Exactly solvable pieces for the spin-3/2 Heisenberg model on the square-hexagon-dodecagon lattice, J = (3/4, 1, 3/4)

Spins 3/2 sit on the infinite square-hexagon-dodecagon lattice (4.6.12). Its 2D cell has twelve sites (A1 to A12), and A10(−1,1) is A10 shifted by (−1,1) cells. Each cell's 18 bonds form three symmetry classes:
class 1, J₁ = 3/4: A1–A4, A2–A3, A5–A6, A7–A9, A8–A11, A10–A12 (making dimers)
class 2, J₂ = 1: A1–A2, A3–A4, A5–A11, A6–A8, A7–A10, A9–A12 (making dimers)
class 3, J₃ = 3/4: A1–A5, A2–A10(−1,1), A3–A8(0,1), A4–A9, A6–A7, A11–A12(−1,0) (making dimers)
H = Σ J Sᵢ·Sⱼ counts each bond once, with ħ = 1. Bound the ground-state energy per site, e.

Decimal bounds are rounded outwards (lower ones down, upper ones up). Gaps and percentages come from the printed numbers.

Let cₖ be the mean of ⟨S·S⟩ over class k. The classes have 1/2, 1/2 and 1/2 bonds per site, so e = (3/8)c₁ + (1/2)c₂ + (3/8)c₃. An operator inequality on a small piece, averaged over its symmetry copies, constrains c₁, c₂ and c₃ in any state. Minimizing e under such constraints gives a lower bound. A piece's sites are numbered as listed, and a sum of spins shares its letter with its quantum number.

Single bonds allow −15/4 ≤ c₁, c₂, c₃ ≤ 9/4, so e ≥ −75/16, with the optimum c = (−15/4, −15/4, −15/4).

Stars.
(a) On the two-arm star {A1, A2, A4}, K = S₂+S₃ and T = S₁+K give S₁·K = (1/2)T(T+1) − (1/2)K(K+1) − 15/8, with minimum −6 at (K, T) = (3, 3/2) (next −9/2 at (2, 1/2), then −7/2 at (3, 5/2)). Its bonds 1–3 (class 1) and 1–2 (class 2) give c₁ + c₂ ≥ −6, which the last optimum's −15/2 violates.
(b) The two-arm star {A1, A2, A5} has the levels of (a). Its bonds 1–2 (class 2) and 1–3 (class 3) give c₂ + c₃ ≥ −6, which the last optimum's −15/2 violates.
(c) On the three-arm star {A1, A2, A4, A5}, K = S₂+S₃+S₄ and T = S₁+K give S₁·K = (1/2)T(T+1) − (1/2)K(K+1) − 15/8, with minimum −33/4 at (K, T) = (9/2, 3) (next −27/4 at (7/2, 2), then −21/4 at (5/2, 1)). Its bonds 1–3 (class 1), 1–2 (class 2) and 1–4 (class 3) give c₁ + c₂ + c₃ ≥ −33/4, which the last optimum's −45/4 violates.
By (a), (b) and (c), e = (1/8)(c₁ + c₂) + (1/8)(c₂ + c₃) + (1/4)(c₁ + c₂ + c₃) ≥ −3/4 − 3/4 − 33/16 = −57/16, now at c = (−9/4, −15/4, −9/4).

Complete multipartite pieces.
(d) On the square {A1, A3, A2, A4} (opposite corners first), K = S₁+S₂, L = S₃+S₄ and T = K+L give K·L = (1/2)T(T+1) − (1/2)L(L+1) − (1/2)K(K+1), with minimum −12 at (K, L, T) = (3, 3, 0) (next −11 at (3, 3, 1)). Its bonds 1–4, 2–3 (class 1) and 1–3, 2–4 (class 2) give 2c₁ + 2c₂ ≥ −12, which the last optimum's −12 just meets.
They gain nothing, as c = (−9/4, −15/4, −9/4) still satisfies the one inequality kept for these pieces.

Trial states give upper bounds.
Put A2, A4, A5, A7, A8 and A12 down and A1, A3, A6, A9, A10 and A11 up in every cell. Then 6 of 6, 6 of 6 and 6 of 6 bonds are antiparallel, so c = (−9/4, −9/4, −9/4) and e ≤ −45/16 = −2.8125.
On each antiparallel bond, with i up and j down, now apply exp(−2iθ SˣᵢSʸⱼ), and write s = sin θ, u = cos θ. These gates commute, and a partner of spin S shortens a site's mean spin by u^(2S). Summing 2S over a site's partners gives m = 9. With g = uᵐ⁻¹, a gated bond's ⟨S·S⟩ is multiplied by gᵢgⱼ + s(gᵢ + gⱼ):
  c₁ = −(9/4)u¹⁶ − (9/2)su⁸
  c₂ = −(9/4)u¹⁶ − (9/2)su⁸
  c₃ = −(9/4)u¹⁶ − (9/2)su⁸
At s = 0.12, c ≈ (−2.5131, −2.5131, −2.5131) and e ≤ −3.1413.

Each row keeps the pieces above it, except in the last column. Gaps run from the exact fractions above to the −3.1413 of the gated state, relative to its magnitude.
pieces added | inequalities kept for these pieces (the strongest for each left side) | e ≥ | gap | e ≥ from these and single bonds
single bonds | 6 | −4.6875 | 49% | −4.6875
stars | 4 | −3.5625 | 13% | −3.5625
complete multipartite pieces | 1 | −3.5625 | 13% | −4.1250
The last column also rests on:
  for complete multipartite pieces, e = (1/8)c₂ + (3/8)c₃ + (3/16)(2c₁ + 2c₂) ≥ −15/32 − 45/32 − 9/4 = −33/8
Of the inequalities kept in all rows together, one isn't printed above, as no bound in the table needs it.

So −3.5625 ≤ e ≤ −3.1413. The gated state leaves slack 0.9738 in (a), 0.9738 in (b) and 0.7107 in (c). Multiplied by 1/8, 1/8 and 1/4, that is 29%, 29% and 42% of the gap of 0.4212. With e ≤ −3.1413, the inequalities above force c₁ ≤ −1.126; c₂ ≤ −0.657; c₃ ≤ −1.126.

Varying J₃ alone needs no new inequality. The bound is then a broken line:
J₃ | optimal c | e ≥
0 to 1 | (−9/4, −15/4, −9/4) | −87/32 − (9/8)J₃
1 to 2 | (−9/4, −9/4, −15/4) | −63/32 − (15/8)J₃